Raising a lower bound with many small moment matrices: 8 electrons in 6 orbitals of methyl hydroperoxide with its O2–O3 bond stretched to 1.65 Å

Methyl hydroperoxide (CH₄O₂, SMILES COO, with its heavy atoms numbered from the left), with its O2–O3 bond stretched from 1.43 to 1.65 Å. Bond lengths in Å: C–H6 1.09. We keep 8 electrons in 6 atom-centred combinations of RHF/def2-SVP orbitals, and freeze the other 18. They are 1 = p(O2→O3), 2 = p(O3→O2), 3 = sp(O2), 4 = sp(C→H6), 5 = s(H6), 6 = pz(O3).

Let a_p and b_p remove an up and a down electron from orbital p, and E_pq = a_p†a_q + b_p†b_q. Then H = Σ h_pq E_pq + ½ Σ (pq|rs) (E_pq E_rs − δ_qr E_ps) is defined by these rounded integrals, with h_pq = h_qp and (pq|rs) = (qp|rs) = (rs|pq). Any others are set to zero. That can drop small repulsion integrals, apart from their mean field, which we add to h. With that and the rounding, this H is only a model of the active space. Energies are in millihartree.
h11 = −3716, h22 = −3512, h33 = −3896, h44 = −2523, h55 = −2085, h66 = −3267, h12 = −177, h13 = −223, h14 = 87, h15 = −11, h23 = −62, h24 = 18, h25 = −2, h34 = −31, h35 = −27, h45 = −417
(11|11) = 882, (11|22) = 410, (11|33) = 749, (11|44) = 328, (11|55) = 247, (11|66) = 341, (22|22) = 862, (22|33) = 330, (22|44) = 210, (22|55) = 159, (22|66) = 730, (33|33) = 898, (33|44) = 301, (33|55) = 241, (33|66) = 287, (44|44) = 809, (44|55) = 501, (44|66) = 194, (55|55) = 806, (55|66) = 149, (66|66) = 787
(12|12) = 10, (13|13) = 103, (14|14) = 3, (23|23) = 3, (26|26) = 47, (34|34) = 2, (45|45) = 17
(11|12) = −7, (11|13) = 54, (11|14) = 9, (11|15) = 4, (11|23) = 8, (11|24) = −5, (11|34) = 6, (11|35) = 8, (11|45) = −4, (22|12) = −4, (22|13) = 54, (22|14) = 2, (22|15) = 5, (22|23) = −24, (22|24) = −3, (22|25) = −6, (22|34) = 5, (22|35) = 3, (22|45) = −6, (33|12) = −18, (33|13) = −11, (33|14) = 10, (33|23) = 12, (33|24) = −4, (33|34) = 2, (33|35) = 10, (44|13) = −20, (44|14) = 2, (44|23) = 6, (44|24) = 4, (44|34) = −17, (44|35) = −6, (44|45) = 7, (55|12) = −2, (55|13) = −22, (55|14) = −2, (55|23) = 5, (55|24) = 3, (55|25) = −4, (55|34) = −10, (55|35) = −12, (55|45) = 33, (66|12) = −10, (66|13) = 40, (66|15) = 4, (66|23) = −21, (66|24) = −2, (66|25) = −4, (66|34) = 4, (66|35) = 2, (66|45) = −5
(12|13) = 10, (13|14) = 5, (13|15) = 4, (13|23) = −8, (13|34) = 6, (13|45) = −2, (26|36) = −2

E₀ is the lowest energy of this finite-basis H for 8 electrons with total spin 0. ⟨H⟩ is linear in the moments γ_pq = ⟨E_pq⟩ and Γ(pq|rs) = ⟨E_pq E_rs⟩ − δ_qr γ_ps, the spin-free one- and two-electron reduced density matrices (RDMs). As H is real, we can take the state to be real, with γ_pq = γ_qp and Γ(pq|rs) = Γ(rs|pq) = Γ(qp|sr). Minimizing ⟨H⟩ over all values of the moments that meet a chosen set of necessary conditions is a semidefinite program, and gives a lower bound (the variational 2-RDM method, or bootstrap).

Our operators are the excitations E_pq, the triplet excitations M_pq = √6 b_p†a_q, the singlet pairs S_pq = b_q a_p + b_p a_q, the triplet pairs T_pq = √6 a_q a_p, the hole pairs S† and T†, and c_p = √2 a_p and c†. The square roots only clear fractions. Averaging a state over all directions of its spin leaves γ and Γ unchanged, so we always do so, for trial states too. Then γ and Γ determine the averages of our operators' products. Normal ordering gives
⟨E_pq†E_rs⟩ = δ_pr γ_qs + Γ(qp|rs)
⟨M_pq†M_rs⟩ = 3δ_pr γ_qs − Γ(qp|rs) − 2Γ(qs|rp)

The N-representability conditions that we impose are:
- Sum rules, two for the number of electrons and one for the total spin: Σ γ_pp = 8, Σ_r Γ(pq|rr) = 7γ_pq and Σ_r Γ(pr|rq) = −2γ_pq.
- Box bounds: 0 ≤ γ_pp ≤ 2, 0 ≤ Γ(pp|qq) ≤ 4, and any other γ is within ±1 and Γ within ±2.
- ⟨A†A⟩ ≥ 0 for each single operator A above.
- The square O†O has ⟨O†O⟩ ≥ 0 for every real combination O of the operators in a chosen basis, so that their moment matrix ⟨A†B⟩ is positive semidefinite. It has a block for each type of operator, and the constant 1 counts as type E. Complete blocks give the P (S, T), Q (S†, T†) and G (E, M) conditions.

This H is small enough to diagonalize, so we do that first. To make a trial state, we take the main kets of the exact lowest state, and optimize and round their amplitudes. This trial state, which we don't normalize, gives an upper bound. In its kets, pq creates the singlet pair a_p†b_q† + a_q†b_p†, and pp creates a_p†b_p†.
ψ = 100|12 33 45 66⟩ + 96|12 33 44 66⟩ + 74|12 33 55 66⟩ + 65|22 33 45 66⟩ + 63|22 33 44 66⟩ + 60|11 33 45 66⟩ + 55|11 33 44 66⟩ + 46|22 33 55 66⟩ + 45|11 33 55 66⟩ + 17|11 24 33 66⟩ + 17|11 25 33 66⟩ − 13|14 22 33 66⟩ − 12|15 22 33 66⟩ + 11|25 33 44 66⟩ + 8|15 33 44 66⟩ − 8|24 33 55 66⟩ − 6|11 22 44 66⟩ − 6|11 22 45 66⟩ − 6|11 23 44 66⟩ − 6|11 23 45 66⟩ − 6|14 33 55 66⟩ − 5|11 23 55 66⟩ − 4|11 22 55 66⟩ − 4|13 22 45 66⟩ − 3|11 22 33 44⟩ − 3|11 22 33 45⟩ − 3|13 22 44 66⟩ − 3|13 22 55 66⟩ − 3|14 25 33 66⟩ − 2|11 22 33 55⟩ − 2|11 35 44 66⟩ − 2|12 35 44 66⟩ − |13 24 55 66⟩ − |22 35 44 66⟩
Its energy is U ≈ −16548.242, and its correlation energy, counted from the determinant of its most occupied natural orbitals, is 72. The orbitals hold 0.99, 1.03, 1.99, 1.10, 0.89 and 2.00 electrons. By the gap we mean U minus the lower bound, and by a gain or loss a rise or fall of the lower bound. We also solve with complete blocks beforehand, and use that bound and E₀ to judge our progress and decide when to stop.

We start with these operators in the basis:
Complete blocks: S, S†, T, T†
The bound is then −16557.78.

Small matrices are cheaper than large ones, so instead of enlarging that basis we now choose small sets of operators of one type, and require each set's own moment matrix to be positive semidefinite. Sets may overlap. A step can start a new set, extend one, or merge two, and its cost is the number of new entries below the diagonal. At each step we look for moves that would rule out the current minimizer, and shortlist them by cheap estimates that use ψ. We try each candidate by solving again, and keep the one that gains most for its cost. Those that we show or work through are picked afterwards: the best of each sort of move, and a random sample of the others. Choices are made before rounding, and ties or very near ties are broken arbitrarily. Gains, losses and computed bounds follow from the rounded gaps, so a very small gain or loss shows as zero. Moments, matrix entries, weights and other diagnostics are each rounded from unrounded values, so they can disagree in the last digits, or show as zero when small. Numbers are computed in floating point unless they are called proved. Proved bounds are rounded outwards, and the windows between them come from the printed numbers, as do percentages. By the minimizer we mean the optimal moments, taken near their analytic centre if they aren't unique.

The dual solution is a certificate: it writes ⟨H⟩ as the bound plus nonnegative terms, such as weighted squares. A term's slack is its value in ψ, so the slacks add up to the gap and show where the bound, or ψ, falls short. In a tight certificate, an operator's square can therefore have a large weight only if the operator nearly annihilates ψ. A certificate's split into squares isn't unique, so squares that we quote in different places can come from different splits.

Step 1. The gap is 9.54. We try 12 candidates, and show 3.
Slack in each block or other part of the certificate, leaving out any that rounds to zero: S 3.0, S† 2.3, T† 4.2.
The off-diagonal moments that lower the minimizer's energy most, relative to ψ, are γ14 = −0.161 (−0.150 in ψ; coefficient 174 in ⟨H⟩, counting every term with this moment), γ12 = 0.880 (0.876 in ψ; coefficient −354 in ⟨H⟩), Γ(13|13) = −0.035 (−0.027 in ψ; coefficient 103 in ⟨H⟩) and γ34 = 0.026 (0.016 in ψ; coefficient −62 in ⟨H⟩).
candidate | a violated O | ⟨O†O⟩ | in ψ | cost | gain
start {E14, E15} | E15 − 0.6 E14 | −0.016 | 0.060 | 1 | 0.49
start {M12, M22} | M12 + 0.64 M22 | −0.012 | 0.030 | 1 | 0.12
start {M63, M64} | M64 − 0.1 M63 | −0.00028 | 0.0011 | 1 | 0.00
We start {E14, E15}.

Step 2. The gap is 9.05. We try 21 candidates, and show 7.
candidate | a violated O | ⟨O†O⟩ | in ψ | cost | gain
add E12 to {E14, E15} | E15 − 0.7 E14 − 0.1 E12 | −0.0079 | 0.031 | 2 | 0.36
add E22 to {E14, E15} | E15 − 0.7 E14 − 0.05 E22 | −0.0028 | 0.038 | 2 | 0.13
add E55 to {E14, E15} | E15 − 0.7 E14 − 0.07 E55 | −0.0053 | 0.034 | 2 | 0.23
start {M12, M22, M52} | M12 + 0.6 M22 + 0.1 M52 | −0.026 | 0.018 | 3 | 0.91
start {M12, M44, M45} | M45 − 0.7 M44 − 0.2 M12 | −0.028 | 0.038 | 3 | 0.20
start {M14, M44, M54} | M54 + 0.9 M44 − 0.2 M14 | −0.030 | 0.0093 | 3 | 0.19
start {M64, M65} | M64 − 0.6 M65 | −0.0029 | 0.00028 | 1 | 0.02
We start {M12, M22, M52}.

Step 3. The gap is 8.14. We try 21 candidates, and show 7.
Terms with most slack, taking at most one from each block: the square of T23† − 0.82 T25† − 0.73 T24† − 0.2 T13† + … with weight 23 has 1.6; the square of E15 − 0.68 E14 with weight 39 has 1.6; the square of S45† + 0.76 S44† + 0.74 S14† − 0.65 S35† + … with weight 48 has 1.0.
candidate | a violated O | ⟨O†O⟩ | in ψ | cost | gain
add E12 to {E14, E15} | E15 − 0.7 E14 − 0.1 E12 | −0.0084 | 0.031 | 2 | 0.38
add E31 to {E14, E15} | E15 − 0.7 E14 − 0.5 E31 | −0.0037 | 0.036 | 2 | 0.15
add E45 to {E14, E15} | E15 − 0.7 E14 − 0.06 E45 | −0.0060 | 0.034 | 2 | 0.25
add E54 to {E14, E15} | E15 − 0.7 E14 − 0.05 E54 | −0.0035 | 0.035 | 2 | 0.15
add M13 to {M12, M22, M52} | M12 + 0.65 M22 + 0.1 M52 − 0.06 M13 | −0.011 | 0.0052 | 3 | 0.48
start {M12, M44, M45} | M45 − 0.7 M44 − 0.1 M12 | −0.026 | 0.017 | 3 | 0.25
start {M61, M64} | M61 + 0.8 M64 | −0.0036 | 0.0025 | 1 | 0.01
We add E12 to {E14, E15}.

Step 4. The gap is 7.76. We try 20 candidates, and show 7.
candidate | a violated O | ⟨O†O⟩ | in ψ | cost | gain
add E25 to {E12, E14, E15} | E15 − 0.5 E14 + 0.3 E25 − 0.06 E12 | −0.011 | 0.027 | 3 | 0.07
add E35 to {E12, E14, E15} | E15 − E35 − 0.7 E14 − 0.1 E12 | −0.016 | 0.040 | 3 | 0.08
add M13 to {M12, M22, M52} | M12 + 0.65 M22 + 0.1 M52 − 0.06 M13 | −0.011 | 0.0052 | 3 | 0.45
add M23 to {M12, M22, M52} | M12 + 0.64 M22 + 0.1 M52 + 0.04 M23 | −0.0041 | 0.011 | 3 | 0.17
start {E22, E41, E51} | E51 + 0.9 E41 + 0.2 E22 | −0.015 | 0.033 | 3 | 0.42
start {M12, M22, M42} | M12 + 0.63 M22 − 0.14 M42 | −0.0048 | 0.015 | 3 | 0.06
start {M44, M45} | M45 − 0.7 M44 | −0.010 | 0.014 | 1 | 0.05
We add M13 to {M12, M22, M52}.

Step 5. The gap is 7.31. We try 20 candidates, and show 7.
The minimizer has Γ(44|55) = 0.606 (0.582 in ψ) and Γ(45|54) = 0.586 (0.564 in ψ; coefficient 17 in ⟨H⟩). For A = M45 and B = M44,
⟨A†A⟩ = 3γ55 − 2Γ(44|55) − Γ(45|54) = 0.8776
⟨A†B⟩ = 3γ45 − 3Γ(44|45) = 1.2596, ⟨B†B⟩ = 3γ44 − 3Γ(44|44) = 1.797
So O = A − 0.7B has ⟨O†O⟩ = −0.0053, against 0.014 in ψ.
candidate | a violated O | ⟨O†O⟩ | in ψ | cost | gain
add M11 to {M12, M13, M22, M52} | M12 + 0.83 M22 + 0.2 M11 + 0.12 M52 − 0.06 M13 | −0.0022 | 0.010 | 4 | 0.08
add M21 to {M12, M13, M22, M52} | M12 + 0.84 M22 − 0.3 M21 + 0.1 M52 − 0.07 M13 | −0.0050 | 0.0076 | 4 | 0.20
add M31 to {M12, M13, M22, M52} | M12 + 0.62 M22 + 0.4 M31 + 0.1 M52 − 0.07 M13 | −0.0015 | 0.0026 | 4 | 0.05
start {E64, E65} | E64 − 0.9 E65 | −0.0050 | 0.00003 | 1 | 0.09
start {M26, M61} | M61 + 0.03 M26 | −0.0024 | 0.00072 | 1 | 0.01
start {M44, M45} | M45 − 0.7 M44 | −0.0053 | 0.014 | 1 | 0.02
start {M61, M64} | M61 + 0.6 M64 | −0.0063 | 0.0022 | 1 | 0.02
We start {E64, E65}.

Step 6. The gap is 7.22. We try 20 candidates, and show 6.
candidate | a violated O | ⟨O†O⟩ | in ψ | cost | gain
add E31 to {E12, E14, E15} | E15 − 0.7 E14 − 0.4 E31 − 0.06 E12 | −0.0016 | 0.029 | 3 | 0.06
add M21 to {M12, M13, M22, M52} | M12 + 0.85 M22 − 0.35 M21 + 0.1 M52 − 0.08 M13 | −0.0065 | 0.0083 | 4 | 0.23
start {M11, M21, M31} | M31 + 0.8 M21 + 0.5 M11 | −0.013 | 0.013 | 3 | 0.11
start {M12, M44, M45} | M45 − 0.7 M44 − 0.1 M12 | −0.0094 | 0.017 | 3 | 0.04
start {M31, M54, M55} | M54 − 0.9 M31 − 0.9 M55 | −0.014 | 0.040 | 3 | 0.02
start {M42, M54, M55} | M54 − 0.9 M55 − 0.13 M42 | −0.0066 | 0.013 | 3 | 0.04
We add M21 to {M12, M13, M22, M52}.

Step 7. The gap is 6.99. We try 20 candidates, and show 8.
Slack by part: E 1.3, M 0.3, S 1.2, S† 1.9, T† 2.3.
Off the diagonal, the energy is lowered most by γ13 = 0.033 (0.029 in ψ; coefficient −446 in ⟨H⟩), γ14 = −0.157 (−0.150 in ψ; coefficient 174 in ⟨H⟩) and Γ(13|13) = −0.035 (−0.027 in ψ; coefficient 103 in ⟨H⟩).
The minimizer has Γ(44|55) = 0.602 (0.582 in ψ) and Γ(45|54) = 0.583 (0.564 in ψ; coefficient 17 in ⟨H⟩). For A = M54, B = M44 and C = M14,
⟨A†A⟩ = 3γ44 − 2Γ(44|55) − Γ(45|54) = 1.506
⟨A†B⟩ = −3Γ(44|45) = −1.6212, ⟨B†B⟩ = 3γ44 − 3Γ(44|44) = 1.791
⟨A†C⟩ = −Γ(14|45) − 2Γ(15|44) = 0.079, ⟨B†C⟩ = −3Γ(14|44) = 0.257, ⟨C†C⟩ = 3γ44 − 2Γ(11|44) − Γ(14|41) = 1.85
So O = A + 0.9B − 0.17C has ⟨O†O⟩ = −0.013, against 0.0079 in ψ.
candidate | a violated O | ⟨O†O⟩ | in ψ | cost | gain
add E31 to {E12, E14, E15} | E15 − 0.7 E14 − 0.4 E31 − 0.06 E12 | −0.0015 | 0.029 | 3 | 0.05
add E33 to {E12, E14, E15} | E15 − 0.7 E14 − 0.05 E12 − 0.02 E33 | −0.0010 | 0.030 | 3 | 0.04
add M23 to {M12, M13, M21, M22, M52} | M12 + 0.76 M22 − 0.2 M21 − 0.11 M13 + 0.1 M52 − 0.05 M23 | −0.0016 | 0.0031 | 5 | 0.07
add M24 to {M12, M13, M21, M22, M52} | M21 − 0.77 M22 − 0.3 M12 + 0.2 M24 + 0.08 M13 | −0.0059 | 0.0044 | 5 | 0.18
add M44 to {M12, M13, M21, M22, M52} | M12 + 0.81 M22 − 0.3 M21 + 0.1 M52 − 0.07 M13 − 0.03 M44 | −0.0017 | 0.0081 | 5 | 0.07
start {E22, E41, E51} | E51 + 0.9 E41 + 0.2 E22 | −0.012 | 0.033 | 3 | 0.26
start {M14, M44, M54} | M54 + 0.9 M44 − 0.17 M14 | −0.013 | 0.0079 | 3 | 0.10
start {M21, M22, M31} | M31 + 0.5 M21 − 0.36 M22 | −0.0045 | 0.017 | 3 | 0.02
We start {E22, E41, E51}.

Step 8. The gap is 6.73. We try 21 candidates, and show 6.
The minimizer has Γ(16|61) = −0.982 (−0.989 in ψ; coefficient 0 in ⟨H⟩) and γ13 = 0.0323 (0.0289 in ψ; coefficient −446 in ⟨H⟩). For A = M61 and B = M63,
⟨A†A⟩ = 3γ11 − 2Γ(11|66) − Γ(16|61) = 0
⟨A†B⟩ = 3γ13 − 2Γ(13|66) − Γ(16|63) = 0.0042, ⟨B†B⟩ = 3γ33 − 2Γ(33|66) − Γ(36|63) = 0.011
So O = A − 0.3B has ⟨O†O⟩ = −0.0015, against 0.0020 in ψ.
candidate | a violated O | ⟨O†O⟩ | in ψ | cost | gain
merge {E12, E14, E15} and {E22, E41, E51} | E15 − 0.7 E14 + 0.7 E51 + 0.6 E41 + 0.08 E22 − 0.06 E12 | −0.0029 | 0.044 | 9 | 0.13
add E24 to {E12, E14, E15} | E15 − 0.6 E14 + 0.2 E24 − 0.06 E12 | −0.0048 | 0.024 | 3 | 0.04
add E25 to {E12, E14, E15} | E15 − 0.5 E14 + 0.23 E25 − 0.06 E12 | −0.0042 | 0.034 | 3 | 0.04
add M24 to {M12, M13, M21, M22, M52} | M21 − 0.76 M22 − 0.3 M12 + 0.2 M24 + 0.07 M13 | −0.0060 | 0.0046 | 5 | 0.20
start {M14, M44, M54} | M54 + 0.9 M44 − 0.17 M14 | −0.014 | 0.0079 | 3 | 0.15
start {M61, M63} | M61 − 0.3 M63 | −0.0015 | 0.0020 | 1 | 0.02
We start {M14, M44, M54}.

Step 9. The gap is 6.58. We try 22 candidates, and show 7.
The minimizer has Γ(15|51) = −0.5504 (−0.45 in ψ; coefficient 0 in ⟨H⟩), γ11 = 0.9910, Γ(12|21) = 0.67, Γ(12|41) = −0.155, Γ(12|51) = −0.1100, Γ(14|41) = −0.4181 and Γ(14|51) = −0.4832. For O = E51 + 0.9 E41 + 0.15 E21,
⟨O†O⟩ = [γ11 + Γ(15|51)] + 0.81[γ11 + Γ(14|41)] + 0.0225[γ11 + Γ(12|21)] + 1.8Γ(14|51) + 0.3Γ(12|51) + 0.27Γ(12|41) = 0.4406 + 0.4640 + 0.0374 − 0.8698 − 0.0330 − 0.0419 = −0.0027, against 0.035 in ψ.
candidate | a violated O | ⟨O†O⟩ | in ψ | cost | gain
merge {E12, E14, E15} and {E22, E41, E51} | E15 − 0.7 E14 + 0.6 E51 + 0.55 E41 + 0.07 E22 − 0.06 E12 | −0.0029 | 0.037 | 9 | 0.11
add E31 to {E12, E14, E15} | E15 − 0.7 E14 − 0.4 E31 − 0.06 E12 | −0.0015 | 0.029 | 3 | 0.05
add E55 to {E12, E14, E15} | E15 − 0.7 E14 − 0.05 E12 − 0.03 E55 | −0.00075 | 0.030 | 3 | 0.03
add E21 to {E22, E41, E51} | E51 + 0.9 E41 + 0.15 E21 | −0.0027 | 0.035 | 3 | 0.10
add M25 to {M12, M13, M21, M22, M52} | M22 − 0.9 M21 + 0.76 M12 − 0.14 M25 − 0.1 M13 + 0.07 M52 | −0.0066 | 0.0053 | 5 | 0.13
add M45 to {M14, M44, M54} | M44 + 0.8 M54 − 0.38 M45 − 0.12 M14 | −0.0023 | 0.0053 | 3 | 0.03
start {E11, E34, E35} | E35 − 0.9 E34 + 0.05 E11 | −0.0022 | 0.0014 | 3 | 0.04
We add E21 to {E22, E41, E51}.

Steps 10 to 22, showing only what we keep:
step | gap | choice | cost | gain
10 | 6.48 | add M25 to {M12, M13, M21, M22, M52} | 5 | 0.12
11 | 6.36 | start {M11, M21, M31} | 3 | 0.10
12 | 6.26 | add E35 to {E12, E14, E15} | 3 | 0.07
13 | 6.19 | add M21 to {M14, M44, M54} | 3 | 0.05
14 | 6.14 | add M11 to {M14, M21, M44, M54} | 4 | 0.07
15 | 6.07 | merge {E21, E22, E41, E51} and {E12, E14, E15, E35} | 16 | 0.22
16 | 5.85 | add E11 to {E12, E14, E15, E21, E22, E35, E41, E51} | 8 | 0.31
17 | 5.54 | add E44 to {E11, E12, E14, E15, E21, E22, E35, E41, E51} | 9 | 1.63
18 | 3.91 | add E13 to {E11, E12, E14, E15, E21, E22, E35, E41, E44, E51} | 10 | 0.52
19 | 3.39 | merge {M11, M21, M31} and {M11, M14, M21, M44, M54} | 3 | 0.11
20 | 3.28 | start {M61, M64} | 1 | 0.02
21 | 3.26 | add M45 to {M11, M14, M21, M31, M44, M54} | 6 | 0.14
22 | 3.12 | add E34 to {E11, E12, E13, E14, E15, E21, E22, E35, E41, E44, E51} | 11 | 0.25

We stop here to keep the program small. We end with 5 sets and 104 entries, for which the bound is −16551.114 and the gap is 2.872:
set | loss if removed
E64, E65 | 0.000
E11, E12, E13, E14, E15, E21, E22, E34, E35, E41, E44, E51 | 3.37
M12, M13, M21, M22, M25, M52 | 0.000
M61, M64 | 0.007
M11, M14, M21, M31, M44, M45, M54 | 0.81
Merging all the sets of each type would take 182 entries and leave a gap of 2.770.

Completing every block, which gives all of P, Q and G, would leave a gap of 0.822. Adding the T1 and T2 conditions as well, ⟨O†O + OO†⟩ ≥ 0 for every cubic O, would leave 0.473.

The sum-of-squares certificate for the conditions that we chose, rounded to rational numbers and verified in exact arithmetic, proves E₀ ≥ −16551.115. These are some of its main squares:
weight | operator | slack
162 | S44† + 0.61 S45† − 0.15 S14† − 0.11 S55† + … | 0.14
117 | S45 − 0.65 S55 − 0.57 S44 − 0.04 S14 + … | 0.09
111 | S55† + 0.95 S45† + 0.1 S14† − 0.09 S34† + … | 0.13
68 | E22 − 0.91 E11 − 0.61 E21 + 0.58 E12 + … | 0.31
37 | S12 − 0.85 S22 − 0.8 S11 − 0.22 S14 + … | 0.18
34 | M44 + 0.83 M54 − 0.29 M45 − 0.14 M14 + … | 0.13
The operator S44† + 0.9 S45† puts an electron into the bonding combination of sp(C→H6) and s(H6), φ4 + 0.9φ5 (where φ_p is orbital p), which already holds 1.97 electrons. So its square averages to only 0.051 in ψ, against 0.64 for S44† alone.
The operator S45 − 0.9 S44 takes an electron from the antibonding combination of s(H6) and sp(C→H6), φ5 − 0.9φ4, which holds only 0.02 electrons. So its square averages to only 0.034 in ψ, against 1.1 for S45 alone.
The operator S55† + 1.1 S45† puts an electron into the bonding combination of s(H6) and sp(C→H6), φ5 + 1.1φ4, which already holds 1.97 electrons. So its square averages to only 0.046 in ψ, against 1.1 for S55† alone.

With the trial state, we have proved −16551.115 ≤ E₀ ≤ −16548.242, a window of 2.873, or 4.0% of ψ's correlation energy. Our earlier diagonalization gave E₀ ≈ −16548.715, so the lower bound is off by 2.400 and the upper by 0.473.